Effective mass along ∇x from the ground state's density, in a hexagonal lattice with plane group p6mm

In the infinite continuum, H = −∇² + (∇²√ρ)/√ρ has ground state √ρ, where

ρ = 1 + 0.3 C₁ + 0.15 C₂
C₁ = cos x + cos y + cos(x − y)
C₂ = cos(4x − 3y) + cos(4x − y) + cos(3x − 4y) + cos(3x + y) + cos(x − 4y) + cos(x + 3y)

The coordinates are the phases of the reciprocal basis vectors, in which ∇² = ∂x² + ∂x∂y + ∂y². For small k along ∇x the lowest band is φ|k|². Bound φ = m/m*, which is also a mean-field condensate's superfluid fraction at this density.

Bounds are rounded outwards (lower ones down, upper ones up). Percentages come from the printed numbers.

For periodic u, the state √ρ exp(iκ(x + u)) has energy κ²J, where J = ⟨ρ|∇(x + u)|²⟩ is a mean over the cell. The best u is exact to order κ², so φ = min J. Subdivision and a term-by-term estimate prove 0.09 ≤ ρ ≤ 2.8, so φ ≥ 0.09. By Cauchy–Schwarz, any conserved current also gives a lower bound. A uniform one gives φ ≥ 1/⟨1/ρ⟩ ≥ 0.77. At fixed x, ρ averages to 1 + 0.3 cos x, so the best u(x) gives the harmonic mean of that, φ ≤ 0.96.

Any u has a residual r = ∇·ρ∇(x + u), and correcting it would lower J by exactly ⟨r (−∇·ρ∇)⁻¹ r⟩. Replacing ρ there by its extremes puts the minimum between J − R/0.09 and J − R/2.8, where R = ⟨r (−∇²)⁻¹ r⟩. These 33 waves are needed, with −∇²f = tf:

wave | t | mean square
f₁ = sin x | 1 | 1/2
f₂ = sin y + sin(x − y) | 1 | 1
f₃ = sin(4x − y) + sin(3x + y) | 13 | 1
f₄ = sin(4x − 3y) + sin(x + 3y) | 13 | 1
f₅ = sin(3x − 4y) − sin(x − 4y) | 13 | 1
f₆ = sin(2x − y) + sin(x + y) | 3 | 1
f₇ = sin 2x | 4 | 1/2
f₈ = sin 2y + sin(2x − 2y) | 4 | 1
f₉ = sin(3x − y) + sin(2x + y) | 7 | 1
f₁₀ = sin(3x − 2y) + sin(x + 2y) | 7 | 1
f₁₁ = sin(2x − 3y) − sin(x − 3y) | 7 | 1
f₁₂ = sin 3x | 9 | 1/2
f₁₃ = sin 3y + sin(3x − 3y) | 9 | 1
f₁₄ = sin(4x − 2y) + sin(2x + 2y) | 12 | 1
f₁₅ = sin 4x | 16 | 1/2
f₁₆ = sin 4y + sin(4x − 4y) | 16 | 1
f₁₇ = sin(5x − 2y) + sin(3x + 2y) | 19 | 1
f₁₈ = sin(5x − 3y) + sin(2x + 3y) | 19 | 1
f₁₉ = sin(3x − 5y) − sin(2x − 5y) | 19 | 1
f₂₀ = sin(5x − y) + sin(4x + y) | 21 | 1
f₂₁ = sin(5x − 4y) + sin(x + 4y) | 21 | 1
f₂₂ = sin(4x − 5y) − sin(x − 5y) | 21 | 1
f₂₃ = sin 5x | 25 | 1/2
f₂₄ = sin 5y + sin(5x − 5y) | 25 | 1
f₂₅ = sin(6x − 3y) + sin(3x + 3y) | 27 | 1
f₂₆ = sin(7x − 2y) + sin(5x + 2y) | 39 | 1
f₂₇ = sin(7x − 5y) + sin(2x + 5y) | 39 | 1
f₂₈ = sin(5x − 7y) − sin(2x − 7y) | 39 | 1
f₂₉ = sin(8x − 4y) + sin(4x + 4y) | 48 | 1
f₃₀ = sin 7x | 49 | 1/2
f₃₁ = sin 7y + sin(7x − 7y) | 49 | 1
f₃₂ = sin(8x − 2y) + sin(6x + 2y) | 52 | 1
f₃₃ = sin(8x − 6y) + sin(2x + 6y) | 52 | 1

∇x·∇C₁ = −f₁ − 0.5 f₂ and ∇x·∇C₂ = −3.5 f₃ − 2.5 f₄ − f₅. So u = 0 has r = −0.3 f₁ − 0.15 f₂ − 0.525 f₃ − 0.375 f₄ − 0.15 f₅ and R = 0.3²×(1/2)/1 + 0.15²×1/1 + 0.525²×1/13 + 0.375²×1/13 + 0.15²×1/13 ≈ 0.1013, giving −0.13 ≤ φ ≤ 0.97, which gains nothing from below. Next vary u in f₁, f₂, f₃ and f₄.

−∇·(C₁∇f₁) = (1/4) f₂ + (3/4) f₆ + f₇
−∇·(C₂∇f₁) = (5/4) f₉ + (3/4) f₁₃ + f₁₆ + (7/4) f₁₈ + (9/4) f₂₀
−∇·(C₁∇f₂) = (1/2) f₁ − (1/4) f₂ + (3/4) f₆ + f₈
−∇·(C₂∇f₂) = (5/4) f₁₀ + (5/4) f₁₁ + (3/2) f₁₂ − (3/4) f₁₃ + 2 f₁₅ − f₁₆ + (7/4) f₁₇ − (7/4) f₁₉ + (9/4) f₂₁ + (9/4) f₂₂
−∇·(C₁∇f₃) = (19/4) f₉ + (21/2) f₁₂ + 6 f₁₄ + 14 f₁₅ + (31/4) f₁₇ + (33/4) f₂₀
−∇·(C₂∇f₃) = (13/4) f₄ + (13/4) f₅ + f₈ + (25/4) f₂₄ + (27/4) f₂₅ + (39/4) f₂₆ + (39/4) f₂₇ + 12 f₂₉ + (49/2) f₃₀ + 13 f₃₂
−∇·(C₁∇f₄) = (19/4) f₁₀ + (21/4) f₁₃ + 6 f₁₄ + 7 f₁₆ + (31/4) f₁₈ + (33/4) f₂₁
−∇·(C₂∇f₄) = (13/4) f₃ − (13/4) f₅ + (3/4) f₆ − f₈ + (25/2) f₂₃ + (39/4) f₂₆ + (39/4) f₂₈ + 12 f₂₉ + (49/4) f₃₁ + 13 f₃₃

With coefficients c₁, c₂, c₃ and c₄, J = 1 + 0.3 c₁ + 0.3 c₂ + 1.05 c₃ + 0.75 c₄ + 0.5 c₁² + 0.15 c₁c₂ + 0.925 c₂² + 13 c₃² + 0.975 c₃c₄ + 13 c₄². Near its minimum, u = −0.28 f₁ − 0.14 f₂ − 0.04 f₃ − 0.03 f₄ has J ≈ 0.906 and
r = 0.001 f₁ + 0.0005 f₂ + 0.009625 f₃ + 0.0345 f₄ − 0.145125 f₅ + 0.097875 f₆ + 0.084 f₇ + 0.0435 f₈ + 0.1095 f₉ + 0.069 f₁₀ + 0.02625 f₁₁ + 0.1575 f₁₂ + 0.063 f₁₃ + 0.126 f₁₄ + 0.21 f₁₅ + 0.084 f₁₆ + 0.12975 f₁₇ + 0.14325 f₁₈ − 0.03675 f₁₉ + 0.1935 f₂₀ + 0.1215 f₂₁ + 0.04725 f₂₂ + 0.05625 f₂₃ + 0.0375 f₂₄ + 0.0405 f₂₅ + 0.102375 f₂₆ + 0.0585 f₂₇ + 0.043875 f₂₈ + 0.126 f₂₉ + 0.147 f₃₀ + 0.055125 f₃₁ + 0.078 f₃₂ + 0.0585 f₃₃.
Then R ≈ 0.01973 (its largest parts being 16% from f₆, 9.0% from f₂₀ and 8.7% from f₉), so 0.68 ≤ φ ≤ 0.90. The best u has the symmetry of ∇x·∇ρ, and all such waves up to a cutoff give:

symmetrized waves in u | J ≤ | φ ≥ | φ ≤ | width/(1 − φ) | time
14 with t ≤ 13 | 0.898 | 0.811 | 0.895 | 75% | 5 ms
31 with t ≤ 31 | 0.892 | 0.868 | 0.891 | 21% | 34 ms
69 with t ≤ 75 | 0.8887 | 0.8861 | 0.8886 | 2.2% | 1 ms
156 with t ≤ 169 | 0.88828 | 0.88809 | 0.88828 | 0.17% | 14 ms
346 with t ≤ 373 | 0.8882456 | 0.8882413 | 0.8882454 | 0.0037% | 30 ms

So 1.1258150 ≤ m*/m ≤ 1.1258203. Second order in ρ − 1 gives 1 − 0.1013, which is provably too high, by about 9.4% of 1 − φ.

Changing the modulation gives:

ρ | second order | certified φ
1 + 0.15 C₁ + 0.075 C₂ | 0.975 | [0.974, 0.975]
1 − 0.15 C₁ − 0.075 C₂ | 0.975 | [0.971, 0.972]
1 + 0.15 C₂ | 0.966 | [0.966, 0.967]
1 + 0.3 C₁ | 0.933 | [0.933, 0.934]